Sharing out the kinetic energy in He₄H₃¹⁰⁺ as a piece of the triangular lattice

Nuclei 1–7, of charges 1, 2, 2, 1, 2, 2, 1, are fixed in the xy plane at (0,2), (1,1), (2,0), (2,2), (2,4), (3,3) and (4,2), with x in units of 0.25 and y in units of 0.25√3. An electron in ℝ³, at distances r₁, …, r₇ from them, has H = −½Δ − 1/r₁ − 2/r₂ − 2/r₃ − 1/r₄ − 2/r₅ − 2/r₆ − 1/r₇ in atomic units. How well do fragments of fewer than 7 nuclei bound its ground energy E from below?

Bounds are rounded outwards (lower ones down, upper ones up). Gaps, and the percentages of them closed, come from the printed bounds.

The point group C₂h makes the sites within {1,7}, {2,6} and {3,5} equivalent. The distances are
site | to 1 | to 2 | to 3 | to 4 | to 5 | to 6 | to 7
1 | 0 | 0.5 | 1 | 0.5 | 1 | 0.866 | 1
2 | 0.5 | 0 | 0.5 | 0.5 | 1.32 | 1 | 0.866
3 | 1 | 0.5 | 0 | 0.866 | 1.73 | 1.32 | 1
4 | 0.5 | 0.5 | 0.866 | 0 | 0.866 | 0.5 | 0.5

If H is an average of Hamiltonians with charges on fewer sites, E is at least the average of their ground energies, since H's ground state is a trial state for each of these fragments. If each fragment's weight is shared among its images under C₂h, it's enough to match the total charges 2 on {1,7}, 4 on {2,6}, 4 on {3,5} and 1 on {4}. Single atoms do best with charge 11 each and the weights 2/11, 4/11, 4/11 and 1/11, which gives E ≥ −60.5. For more sites, a search with linear programs picks weights, and charges in steps of 0.5. Beyond pairs it skips some sets of sites, favouring the most spread out. Pairs are certified in spheroidal coordinates, larger fragments by Birman–Schwinger.

With nearest-neighbour pairs:
−½Δ − 6/r₁ − 5/r₂ (sites 0.5 apart) ≥ −29.30, weight 2/15
−½Δ − 6/r₁ − 5/r₄ (sites 0.5 apart) ≥ −29.30, weight 1/5
−½Δ − 5/r₂ − 6/r₃ (sites 0.5 apart) ≥ −29.30, weight 2/3
The charges add up: (2/15)(6) + (1/5)(6) = 2 on {1,7}; (2/15)(5) + (2/3)(5) = 4 on {2,6}; (2/3)(6) = 4 on {3,5}; (1/5)(5) = 1 on {4}. So E ≥ −(2/15)(29.30) − (1/5)(29.30) − (2/3)(29.30) ≥ −29.30.

With all pairs:
−½Δ − 5.5/r₁ − 5.5/r₇ (sites 1 apart) ≥ −21.15, weight 2/11
−½Δ − 5.5/r₂ − 5.5/r₅ (sites 1.32 apart) ≥ −19.42, weight 6/11
−½Δ − 5.5/r₂ − 5.5/r₆ (sites 1 apart) ≥ −21.15, weight 1/11
−½Δ − 5.5/r₃ − 5.5/r₄ (sites 0.866 apart) ≥ −22.35, weight 2/11
The charges add up: (2/11)(11) = 2 on {1,7}; (6/11)(5.5) + (1/11)(11) = 4 on {2,6}; (6/11)(5.5) + (2/11)(5.5) = 4 on {3,5}; (2/11)(5.5) = 1 on {4}. So E ≥ −(2/11)(21.15) − (6/11)(19.42) − (1/11)(21.15) − (2/11)(22.35) ≥ −20.43.

With triples:
−½Δ − 3.5/r₁ − 4/r₃ − 4/r₆ (sites 1, 0.866, 1.32 apart) ≥ −16.24, weight 4/7
−½Δ − 3/r₂ − 2.5/r₃ − 4/r₆ (sites 0.5, 1, 1.32 apart) ≥ −13.93, weight 40/553
−½Δ − 3.5/r₂ − 2/r₄ − 3.5/r₆ (sites 0.5, 1, 0.5 apart) ≥ −15.33, weight 60/553
−½Δ − 4/r₂ − 2/r₄ − 4/r₆ ≥ −17.69, weight 31/553
−½Δ − 4/r₃ − 3.5/r₄ − 4/r₅ (sites 0.866, 1.73, 0.866 apart) ≥ −16.05, weight 106/553
The charges add up: (4/7)(3.5) = 2 on {1,7}; (4/7)(4) + (40/553)(7) + (60/553)(7) + (31/553)(8) = 4 on {2,6}; (4/7)(4) + (40/553)(2.5) + (106/553)(8) = 4 on {3,5}; (60/553)(2) + (31/553)(2) + (106/553)(3.5) = 1 on {4}. So E ≥ −(4/7)(16.24) − (40/553)(13.93) − (60/553)(15.33) − (31/553)(17.69) − (106/553)(16.05) ≥ −16.02.

With quadruples:
−½Δ − 2/r₁ − 3/r₂ − 3.5/r₅ − 3/r₇ (sites 0.5, 1, 1, 1.32, 0.866, 1 apart) ≥ −15.67, weight 4/165
−½Δ − 2.5/r₁ − 3.5/r₃ − 1.5/r₄ − 3/r₆ (sites 1, 0.5, 0.866, 0.866, 1.32, 0.5 apart) ≥ −14.80, weight 26/165
−½Δ − 2.5/r₁ − 4/r₃ − 1.5/r₄ − 3.5/r₆ ≥ −16.58, weight 28/55
−½Δ − 3.5/r₁ − 3.5/r₃ − 3.5/r₅ − 3.5/r₇ (sites 1, 1, 1, 1.73, 1, 1 apart) ≥ −18.12, weight 1/33
−½Δ − 3/r₂ − 2/r₃ − 2/r₅ − 3/r₆ (sites 0.5, 1.32, 1, 1.73, 1.32, 0.5 apart) ≥ −13.46, weight 46/165
The charges add up: (4/165)(5) + (26/165)(2.5) + (28/55)(2.5) + (1/33)(7) = 2 on {1,7}; (4/165)(3) + (26/165)(3) + (28/55)(3.5) + (46/165)(6) = 4 on {2,6}; (4/165)(3.5) + (26/165)(3.5) + (28/55)(4) + (1/33)(7) + (46/165)(4) = 4 on {3,5}; (26/165)(1.5) + (28/55)(1.5) = 1 on {4}. So E ≥ −(4/165)(15.67) − (26/165)(14.80) − (28/55)(16.58) − (1/33)(18.12) − (46/165)(13.46) ≥ −15.46.

All 7 nuclei together, with 12 Sturmian shells each, give −14.743 ≤ E ≤ −14.728 in 1.8 s. Gaps are measured from −14.728.
fragments | site sets tried | lower | gap/(−E) | previous gap closed | added time
atoms | 4 | −60.5 | 311% | – | –
nearest-neighbour pairs | 4 | −29.30 | 99% | 68% | 0.3 s
all pairs | 11 | −20.43 | 39% | 61% | 0.3 s
triples | 13 | −16.02 | 8.8% | 77% | 35 s
quadruples | 10 | −15.46 | 5.0% | 43% | 21 s

By weight, the chosen pairs are 1.15 apart, against 0.849 over all 21 pairs. Searching again without one pair and its equivalents takes −20.43 to −21.24 for {3,4}, −20.91 for {1,7}, −20.65 for {2,6} and −20.60 for {2,5}. The pair bound lets each fragment choose its own state, with these uncertified moments:
state | ⟨−½Δ⟩ | ⟨1/r⟩ at 1,7 | ⟨1/r⟩ at 2,6 | ⟨1/r⟩ at 3,5 | ⟨1/r⟩ at 4
{1,7}, charges 5.5, 5.5 | 13.6 | 3.16 | – | – | –
{2,5}, charges 5.5, 5.5 | 14.5 | – | 3.08 | 3.08 | –
{2,6}, charges 5.5, 5.5 | 13.6 | – | 3.16 | – | –
{3,4}, charges 5.5, 5.5 | 13.3 | – | – | 3.24 | 3.24
all 7 | 4.1 | 1.70 | 1.98 | 1.28 | 2.41
On average they pay 14.0 of kinetic energy for 34.4 of attraction, where the real state pays 4.1 for 18.8.